Ground-state bootstrap of three planar rotors with nematic coupling

The angles φⱼ have period 2π, and nⱼ = −i ∂/∂φⱼ has no cut-off. H = 0.5n₁² + n₂² + n₃² + V, with
  V = 4 cos 3φ₁ + 4 cos 3φ₂ + 4 cos 3φ₃ − 0.5 cos(2φ₁ − 2φ₃) − 0.5 cos(2φ₂ − 2φ₃).
Bound the ground energy E₀ on both sides.

Bounds are rounded outwards (lower ones down, upper ones up). Gaps and growth factors come from the printed numbers.

The ground state is invariant under (φ₁, φ₂, φ₃) → (−φ₁, −φ₂, −φ₃). For an angle θ, write i[H, θ] = 2κm with [θ, m] = i, and V′ = i[m, V]. The stationarity of m sin tθ is the recursion 2κt⟨m cos tθ m⟩ = ⟨V′ sin tθ⟩ − ½κt³⟨cos tθ⟩. For instance, at t = 1:
  θ = 3φ₁: κ = 4.5, m = (1/3)n₁, V′ = (−12 sin 3φ₁ + sin(2φ₁ − 2φ₃))/3
    ⟨m cos θ m⟩ = (−24 − 27⟨cos 3φ₁⟩ + 2⟨cos(φ₁ + 2φ₃)⟩ + 24⟨cos 6φ₁⟩ − 2⟨cos(5φ₁ − 2φ₃)⟩)/108
  θ = 2φ₁ − 2φ₃: κ = 6, m = (n₁ − 2n₃)/6, V′ = (−12 sin 3φ₁ + 24 sin 3φ₃ + 3 sin(2φ₁ − 2φ₃) + 2 sin(2φ₂ − 2φ₃))/6
    ⟨m cos θ m⟩ = (3 − 24⟨cos(2φ₁ + φ₃)⟩ − 12⟨cos(φ₁ + 2φ₃)⟩ − 36⟨cos(2φ₁ − 2φ₃)⟩ + 2⟨cos(2φ₁ − 2φ₂)⟩ + 12⟨cos(5φ₁ − 2φ₃)⟩ + 24⟨cos(2φ₁ − 5φ₃)⟩ − 3⟨cos(4φ₁ − 4φ₃)⟩ − 2⟨cos(2φ₁ + 2φ₂ − 4φ₃)⟩)/144
  θ = 3φ₂: κ = 9, m = (1/3)n₂, V′ = (−12 sin 3φ₂ + sin(2φ₂ − 2φ₃))/3
    ⟨m cos θ m⟩ = (−12 − 27⟨cos 3φ₂⟩ + ⟨cos(φ₂ + 2φ₃)⟩ + 12⟨cos 6φ₂⟩ − ⟨cos(5φ₂ − 2φ₃)⟩)/108

For a real periodic F, H is the local energy ε = (H exp F)/exp F plus a positive form in the operators ∂ⱼ − ∂ⱼF. Take
  F = −0.53 cos 3φ₁ − 0.35 cos 3φ₂ − 0.34 cos 3φ₃ + 0.03 cos(2φ₁ − 2φ₃) + 0.03 cos(2φ₂ − 2φ₃)
  ∂₁F = 1.59 sin 3φ₁ − 0.06 sin(2φ₁ − 2φ₃)
  ∂₂F = 1.05 sin 3φ₂ − 0.06 sin(2φ₂ − 2φ₃)
  ∂₃F = 1.02 sin 3φ₃ + 0.06 sin(2φ₁ − 2φ₃) + 0.06 sin(2φ₂ − 2φ₃)
  ε = −1.709775 + 1.615 cos 3φ₁ + 0.0612 cos(2φ₁ + φ₃) + 0.0477 cos(φ₁ + 2φ₃) + 0.85 cos 3φ₂ + 0.0612 cos(2φ₂ + φ₃) + 0.063 cos(φ₂ + 2φ₃) + 0.94 cos 3φ₃ − 0.32 cos(2φ₁ − 2φ₃) − 0.0036 cos(2φ₁ − 2φ₂) − 0.26 cos(2φ₂ − 2φ₃) + 0.632025 cos 6φ₁ + 0.55125 cos 6φ₂ + 0.5202 cos 6φ₃ − 0.0477 cos(5φ₁ − 2φ₃) − 0.0612 cos(2φ₁ − 5φ₃) − 0.063 cos(5φ₂ − 2φ₃) − 0.0612 cos(2φ₂ − 5φ₃) + 0.0027 cos(4φ₁ − 4φ₃) + 0.0036 cos(2φ₁ + 2φ₂ − 4φ₃) + 0.0036 cos(4φ₂ − 4φ₃)
A sum of squares proves ε ≥ −4.9, so E₀ ≥ −4.9.

At level L, an operator O combines products of up to L of V's exponentials, and of up to L − 1 with one nⱼ. Every state has ⟨O†O⟩ ≥ 0, and the ground state is stationary and has ⟨O†[H, O]⟩ ≥ 0 too. The least and greatest ⟨H⟩ that they allow bound E₀, by exactly checked semidefinite duals. The gap is from the lower bound to the best trial energy, relative to the energy gained from V, −E₀ ≈ 3.14.

L | operators | lower, from ⟨O†O⟩ alone | lower | upper | gap | seconds
1 | 14 | −4.85 | −4.06 | none | 0.29 | 0.1
2 | 94 | −3.37 | −3.218 | 0.12 | 0.024 | 91

Trial states give E₀ ≤ −3.06 (a product state) and E₀ ≤ −3.144 (all |nⱼ| ≤ 13). With constraints left out at level 2:

restriction | lower | distance from the best trial energy grows by
only multiples of one term's angle | −3.36 | ×2.9
⟨O†[H, O]⟩ ≥ 0 only at level 1, stationarity kept | −3.33 | ×2.5
no new operator uses 2φ₁ − 2φ₃ | −3.33 | ×2.5

The constraints bound other means too. The last two columns are uncertified.

mean of | certified at level 2, with ⟨H⟩ ≤ the trial energy | an optimum of ⟨O†O⟩ ≥ 0 at level 1 | product state
cos(2φ₁ − 2φ₃) | [0.10, 0.55] | 0.60 | 0.27
cos(2φ₂ − 2φ₃) | [0.01, 0.44] | 0.55 | 0.059

The harmonic approximation min V + ½Σω, with min V ≈ −13 and ω ≈ 6.15, 8.58, 9.09, gives −1.09, which is provably too high.